Building a superpotential for the cut-off Coulomb potential, one function at a time

In the continuum in three dimensions, H = −½∇² + V(r) in atomic units, with V(r) = −1/(r + 5). Bound the lowest level E with ℓ = 0 and with ℓ = 1 by factorizing H. Errors are relative to the binding energy.

Bounds are rounded outwards (lower ones down, upper ones up). Errors come from the printed numbers, unless stated otherwise.

For ℓ = 0 and any φ(r), let A = d/dr − 1/r + φ. On reduced radial functions H = ½A†A + L, where L = V + ½(φ′ + 2φ/r − φ²), so E ≥ inf L (Barta), as A†A ≥ 0. If the solution of Au = 0 has a finite norm and energy, it gives the upper bound ⟨L⟩. Maximizing inf L is a convex problem. Of 27 candidate terms, each step adds the one that does best and can be rounded and proved in interval arithmetic, with near ties going to the shorter formula. A few of the others, picked by rank, are compared with it, using unrounded and uncertified optima. The tables give each step's bounds, L at a few radii, and the time to round and prove the lower bound. Errors are measured from the middle of the node count's interval.

1. Alone, r/√(4 + r²) leaves an error of 9.2%. Using r e^(−0.2r) instead would make it 1.5 times as large, and using r/(25 + r²) instead would make it 1.5 times as large. With φ = 0.23r/√(4 + r²), L = 0.345/√(4 + r²) − 1/(5 + r) − 0.02645r²/(4 + r²) − 0.115r²/(4 + r²)^(3/2) ≥ −0.0772, tightest at r ≈ 5.1. Here u = r exp(−0.23√(4 + r²)).
2. Adding r e^(−0.05r) removes 86% of the error. That gain would be 98% as large with r e^(−0.0025r²), under 1% with 1/√r and under 1% with a constant. With φ = 0.124r/√(4 + r²) + 0.02363r e^(−0.05r), L = 0.035445e^(−0.05r) − 0.00059075r e^(−0.05r) − 0.00027918845r²e^(−0.1r) + 0.186/√(4 + r²) − 0.00293012r²e^(−0.05r)/√(4 + r²) − 1/(5 + r) − 0.007688r²/(4 + r²) − 0.062r²/(4 + r²)^(3/2) ≥ −0.07156, tightest at r ≈ 0, 5.1 and 12. Here u = r exp(−0.124√(4 + r²) + 9.452e^(−0.05r) + 0.4726r e^(−0.05r)).
3. Adding 1/r removes 27% of the error. That gain would be 99% as large with 1/√r, 46% with r e^(−0.25r²) and 5.1% with r/√(25 + r²). With φ = 0.11r/√(4 + r²) + 0.0256r e^(−0.05r) + 0.0002/r, L = 0.00009998/r² + 0.03839488e^(−0.05r) − 0.00064r e^(−0.05r) − 0.00032768r²e^(−0.1r) + 0.164978/√(4 + r²) − 0.002816r²e^(−0.05r)/√(4 + r²) − 1/(5 + r) − 0.00605r²/(4 + r²) − 0.055r²/(4 + r²)^(3/2) ≥ −0.07132, tightest at r ≈ 4.0 and 14.
4. Adding r/(400 + r²) removes 85% of the error. That gain would be 99.8% as large with r/√(25 + r²). With φ = 0.063r/√(4 + r²) + 0.075r e^(−0.05r) + 0.004/r − 12.836r/(400 + r²), φ′ = 0.252/(4 + r²)^(3/2) + 0.00375(20 − r)e^(−0.05r) − 0.004/r² + 12.836(20 + r)(r − 20)/(400 + r²)² and L ≥ −0.070767, tightest at r ≈ 3.3 and 9.0.
5. Adding r e^(−0.5r) removes 84% of the error. That gain would be 69% as large with r/(100 + r²). With φ = 0.003r/√(4 + r²) + 0.11336r e^(−0.05r) + 0.0011/r − 21.5632r/(400 + r²) + 0.02311r e^(−0.5r), φ′ = 0.012/(4 + r²)^(3/2) + 0.005668(20 − r)e^(−0.05r) − 0.0011/r² + 21.5632(20 + r)(r − 20)/(400 + r²)² + 0.011555(2 − r)e^(−0.5r) and L ≥ −0.070686, tightest at r ≈ 3.7, 6.9 and 13.

A validated node count gives −0.07067029 < E < −0.07067028.
step | lower | error | upper | error | L(0.9) | L(3.3) | L(6) | L(9.7) | L(20) | time
1 | −0.0772 | 9.2% | −0.07014 | 0.75% | −0.0255 | −0.0722 | −0.0765 | −0.0697 | −0.0547 | 20 ms
2 | −0.07156 | 1.3% | −0.070643 | 0.039% | −0.05860 | −0.07045 | −0.07148 | −0.07143 | −0.06928 | 40 ms
3 | −0.07132 | 0.92% | −0.0706661 | 0.0059% | −0.06447 | −0.07111 | −0.07084 | −0.07084 | −0.06943 | 70 ms
4 | −0.070767 | 0.14% | −0.0706690 | 0.0018% | −0.070568 | −0.070767 | −0.070695 | −0.070760 | −0.06846 | 0.1 s
5 | −0.070686 | 0.022% | −0.0001 | 99.9% | −0.070660 | −0.070685 | −0.070685 | −0.070674 | −0.06952 | 0.2 s

Refitting without one term multiplies the final unrounded error by 1.1 (r/√(4 + r²)), 17 (r e^(−0.05r)), 2.0 (1/r), 14 (r/(400 + r²)) and 6.1 (r e^(−0.5r)). At step 5 the dual optimum (uncertified), the lowest-energy distribution that these terms can't rule out, puts probabilities 0.05, 0.33, 0.47 and 0.15 at r ≈ 1.10, 3.72, 6.83 and 13.3. Its ⟨r⟩ ≈ 6.49 and ⟨V⟩ ≈ −0.0940 compare with the true 6.45 and −0.0940.

For ℓ = 1, L = V + ½(φ′ + 4φ/r − φ²).

1. Alone, r/√(4 + r²) leaves an error of 6.8%. Using a constant instead would make it 1.2 times as large, and using 1/(50 + r) instead would make it 1.8 times as large. With φ = 0.21r/√(4 + r²), L = 0.525/√(4 + r²) − 1/(5 + r) − 0.02205r²/(4 + r²) − 0.105r²/(4 + r²)^(3/2) ≥ −0.0464, tightest at r ≈ 9.3. Here u = r² exp(−0.21√(4 + r²)).
2. Adding r e^(−0.05r) removes 90% of the error. That gain would be 98% as large with r/(400 + r²). With φ = 0.088r/√(4 + r²) + 0.0187r e^(−0.05r), L = 0.04675e^(−0.05r) − 0.0004675r e^(−0.05r) − 0.000174845r²e^(−0.1r) + 0.22/√(4 + r²) − 0.0016456r²e^(−0.05r)/√(4 + r²) − 1/(5 + r) − 0.003872r²/(4 + r²) − 0.044r²/(4 + r²)^(3/2) ≥ −0.04374, tightest at r ≈ 6.4 and 13. Here u = r² exp(−0.088√(4 + r²) + 7.48e^(−0.05r) + 0.374r e^(−0.05r)).
3. Adding r e^(−0.0025r²) removes 53% of the error. That gain would be 44% as large with r/√(2500 + r²). With φ = 0.084r/√(4 + r²) + 0.025r e^(−0.05r) − 0.00423r e^(−0.0025r²), φ′ = 0.336/(4 + r²)^(3/2) + 0.00125(20 − r)e^(−0.05r) + 0.00002115(r² − 200)e^(−0.0025r²) and L ≥ −0.04359, tightest at r ≈ 7.2 and 16.

A validated node count gives −0.04345841 < E < −0.04345840.
step | lower | error | upper | error | L(3) | L(7) | L(11) | L(16) | L(30) | time
1 | −0.0464 | 6.8% | −0.04318 | 0.64% | −0.0148 | −0.0449 | −0.0460 | −0.0432 | −0.0365 | 20 ms
2 | −0.04374 | 0.65% | −0.043429 | 0.068% | −0.04078 | −0.04370 | −0.04369 | −0.04361 | −0.03809 | 40 ms
3 | −0.04359 | 0.30% | −0.0434554 | 0.0069% | −0.04033 | −0.04358 | −0.04354 | −0.04357 | −0.04160 | 60 ms

At step 3 the dual optimum (uncertified), the lowest-energy distribution that these terms can't rule out, puts probabilities 0.516 and 0.484 at r ≈ 7.10 and 17.0. Its ⟨r⟩ ≈ 11.9 and ⟨V⟩ ≈ −0.0646 compare with the true 11.7 and −0.0645.

These factorizations alone put the excitation energy between 0.02707 and 0.02724.